Boundary terms in a cluster bound for the periodic Anderson model on the honeycomb lattice at n = 3/2

Spin-½ electrons move on an infinite two-dimensional lattice with sites A and B in each cell. Each site i also has a second orbital, labelled i′. Each cell's bonds, with the far end's cell offset in brackets, are A–B, B–A(1,0), B–A(0,1). Each site has three bonds.

  H = −Σ_bonds t T_ij + Σ_sites [U₂ d_i′ + ε′ n_i′ − v T_ii′],

with T_ij = Σ_σ (c†_iσ c_jσ + h.c.), n_i = n_i↑ + n_i↓ and d_i = n_i↑ n_i↓. Here t = 1, U₂ = 6, ε′ = −1.5 and v = 0.75. There are n = 3/2 electrons per site, or 3 per cell, and e is the ground-state energy per site.

Take the cluster A00 B00 A01, with sites numbered 1 to 3 in that order. Sites are named by position, so B10 is site B of cell (1,0). Which equalities between the means of equivalent operators raise its lower bound on e most, starting from equal weights?

Bounds are rounded outwards (lower ones down, upper ones up). Gaps and percentages come from the printed numbers.

Averaging a ground state over the lattice's symmetries keeps its energy and gives equivalent terms equal means. All sites are equivalent. So if a cluster operator h has the same total coefficient, for each type of term, as one cell of H − μ Σ (n_i + n_i′), then 2e − 3μ = ⟨h⟩, which is at least the lowest level λ of h over all sectors of particle number and Sᶻ. Each bound has its own best μ, and a cluster's means refer to a mixture of the lowest states of h with the right density. The cluster has the bonds 12 23. Equal weights give
  h = −0.5(T_11′ + T_22′ + T_33′) − 1.5(T_12 + T_23) + 4(d_1′ + d_2′ + d_3′) − (n_1′ + n_2′ + n_3′) − μ[(2/3)(n_1 + n_1′ + n_2 + n_2′ + n_3 + n_3′)],
and e ≥ −3.6160 at μ ≈ −1.24. The largest sector has 400 states. Some of the means that should agree are (uncertified)
  n_1′ 0.802, n_2′ 0.754;
  T_11′ 0.685, T_22′ 0.492;
  n_1 0.591, n_2 0.960.

Upper bounds come from trial states. Uncorrelated sites, filled at random so as to minimize just the on-site terms, have energy about −2.0162. A Hartree–Fock state (local spins up to 0.39 per orbital, a net spin of 0.28 per site) gives e ≤ −2.9031. Separate strips holding 13/15 of the bonds, in matrix-product states of bond dimension 120, give e ≤ −2.8548. A gap is the distance from a lower bound to −2.9031, relative to the energy −2.0162 + 2.9031 = 0.8869 gained over the uncorrelated sites.

If operators F and G are equivalent in the lattice, a multiple of F − G may be added to h, and the best one forces ⟨F⟩ = ⟨G⟩. Below, operators are averaged over the permutations generated by (1 3). We write S_i for the spin at i, X_ij = Σ_σ (c†_iσ c_jσ + h.c.) n_i,−σ and S_ij = ½ c†_i σ c_j + h.c. (σ being the Pauli matrices). For the five types of operator whose means disagree most, among simple ones on up to three orbitals, imposing just the most violated relation gives
  n_2 − n_1, with mean 0.369: e ≥ −3.5623;
  n_2 T_11′ − n_1 T_22′, with mean 0.364: e ≥ −3.5573;
  n_1′ n_2 − n_1 n_2′, with mean 0.318: e ≥ −3.6001;
  n_2 n_2′ − n_1 n_1′, with mean 0.299: e ≥ −3.6048;
  n_1′ n_2 n_2′ − n_1 n_1′ n_2′, with mean 0.246: e ≥ −3.5676.
Each step below makes such trials and keeps the best, reoptimizing all coefficients. An arrow is a translation, and ~ another symmetry.
step | F | G | their sites | ⟨F⟩, ⟨G⟩ before | both after | lower bound | its rise as a share of the starting gap
1 | n_2 T_11′ | n_1 T_22′ | B00 A00 ~ A00 B00 | 0.605, 0.241 | 0.309 | −3.5573 | 8.2%
2 | n_2 | n_1 | B00 ~ A00 | 0.893, 0.554 | 0.714 | −3.5160 | 5.8%
3 | X_11′ | X_22′ | A00 ~ B00 | 0.298, 0.211 | 0.240 | −3.5099 | 0.9%
4 | n_1′ T_12′ | n_2′ T_1′2 | A00 B00 ~ B00 A00 | 0.243, 0.150 | 0.182 | −3.5079 | 0.3%
5 | T_11′ | T_22′ | A00 ~ B00 | 0.664, 0.625 | 0.647 | −3.5042 | 0.5%
6 | X_2′1 | X_1′2 | B00 A00 ~ A00 B00 | 0.092, 0.039 | 0.057 | −3.4991 | 0.7%
7 | n_1′ | n_2′ | A00 ~ B00 | 0.827, 0.757 | 0.804 | −3.4944 | 0.7%
8 | S_2′·S_11′ | S_1′·S_22′ | B00 A00 ~ A00 B00 | 0.075, 0.029 | 0.032 | −3.4905 | 0.5%
9 | S_1′·S_12 | S_2′·S_12 | A00 B00 ~ B00 A00 | −0.039, −0.061 | −0.055 | −3.4884 | 0.3%
10 | T_1′2 | T_12′ | A00 B00 ~ A00 B00 | 0.117, 0.096 | 0.103 | −3.4871 | 0.2%
11 | n_1′ S_2·S_2′ | n_2′ S_1·S_1′ | A00 B00 ~ B00 A00 | −0.044, −0.055 | −0.048 | −3.4862 | 0.1%
12 | X_2′2 | X_1′1 | B00 ~ A00 | 0.077, 0.069 | 0.071 | −3.4853 | 0.1%
13 | S_2′·S_1′2 | S_1′·S_12′ | B00 A00 ~ A00 B00 | 0.043, 0.022 | 0.039 | −3.4846 | 0.1%
14 | S_1·S_1′2 | S_2·S_12′ | A00 B00 ~ B00 A00 | −0.135, −0.141 | −0.138 | −3.4844 | 0.03%
15 | d_1 T_1′2′ | d_2 T_1′2′ | A00 B00 ~ B00 A00 | −0.033, −0.036 | −0.035 | −3.4843 | 0.01%

Steps 1, 3, 4, 6, 8, 9, 10, 11, 12, 13, 14 and 15 bring in operators that h did not contain. Rounded to three decimals, the final certificate, at μ = −1.203, adds to h
  0.012(n_2 T_11′ − n_1 T_22′) + 0.954(n_2 − n_1) − 0.03(X_11′ − X_22′) + 0.093(n_1′ T_12′ − n_2′ T_1′2) + 0.772(T_11′ − T_22′) + 0.467(X_2′1 − X_1′2) + 0.447(n_1′ − n_2′) + 0.175(S_2′·S_11′ − S_1′·S_22′) + 0.807(S_1′·S_12 − S_2′·S_12) + 0.245(T_1′2 − T_12′) + 0.556(n_1′ S_2·S_2′ − n_2′ S_1·S_1′) + 0.483(X_2′2 − X_1′1) + 0.108(S_2′·S_1′2 − S_1′·S_12′) + 0.137(S_1·S_1′2 − S_2·S_12′) + 0.111(d_1 T_1′2′ − d_2 T_1′2′).
With 0, 1, 2, … electrons the lowest levels are about 0.00, −1.91, −3.29, −3.327, −3.359, −3.360, −3.07, −2.74, −0.87, 3.08, 7.01, 11.48, 15.62. The proved minimum gives e ≥ [−3.3596 − 1.203 × 3]/2 = −3.4843.

Optimizing the weights of H's terms imposes 4 relations and gives −3.4976. Whole families (on any orbitals, primed or not), with P_ij = c†_i↑ c†_i↓ c_j↓ c_j↑ + h.c., Y_ij = Σ_σ (c†_iσ c_jσ + h.c.)(n_i,−σ − n_j,−σ)² and R_kij = c†_k↑ c†_k↓ (c_i↓ c_j↑ + c_j↓ c_i↑) + h.c., add to that:
family | more relations | lower bound | share of that gap closed
+ S_k·S_ij | 6 | −3.4894 | 1.4%
+ n_k S_i·S_j | 6 | −3.4894 | 1.4%
+ n_k T_ij | 6 | −3.4932 | 0.7%
+ X_ij | 6 | −3.4939 | 0.6%
+ R_kij | 6 | −3.4950 | 0.4%
+ d_k S_i·S_j | 6 | −3.4954 | 0.4%
+ d_k T_ij | 6 | −3.4962 | 0.2%
+ T_ij | 1 | −3.4965 | 0.2%
+ S_i·S_j | 2 | −3.4968 | 0.1%
+ n_i d_j | 6 | −3.4968 | 0.1%
+ Y_ij | 2 | −3.4968 | 0.1%
+ n_i n_j | 2 | −3.4969 | 0.1%
+ d_i d_j | 2 | −3.4970 | 0.1%
+ P_ij | 2 | −3.4971 | 0.1%
+ n_k n_i n_j | 2 | −3.4972 | 0.1%
+ the families on up to two orbitals together | 24 | −3.4928 | 0.8%
+ the families on up to three orbitals together | 62 | −3.4832 | 2.4%
The first eight families' largest mismatches at the optimized weights are S_2′·S_11′ 0.086 against S_1′·S_22′ 0.023; n_2′ S_1′·S_2 −0.006 against n_1′ S_1·S_2′ −0.027; n_1′ T_12′ 0.193 against n_2′ T_1′2 0.142; X_2′1 0.066 against X_1′2 0.040; R_11′2′ 0.026 against R_21′2′ −0.003; d_2 S_1′·S_2′ 0.003 against d_1 S_1′·S_2′ −0.001; d_2 T_11′ 0.068 against d_1 T_22′ 0.061; T_12′ 0.138 against T_1′2 0.091.
The family d_i, with one relation, gains next to nothing alone and has no row. The last row took 2 s from a warm start, and the 15 chosen relations reach 99.2% of its gain over their starting point.

The gap 0.5801 of the best bound splits among the terms of H by the difference of their uncertified means:
term | coefficient per site | mean in the bound | in the best trial state | part of the gap
d_i′ | 6 | 0.0036 | 0.0069 | 0.020
n_i′ | −1.5 | 0.8079 | 0.7921 | 0.024
T_ii′ | −0.75 | 0.5950 | 0.7300 | −0.101
T_ij | −1.5 | 1.2310 | 0.8061 | 0.637

Result: −3.4832 ≤ e ≤ −2.9031, a gap of 65%. The lower bound comes from adding the families on up to three orbitals together, by a separate certificate that is not shown.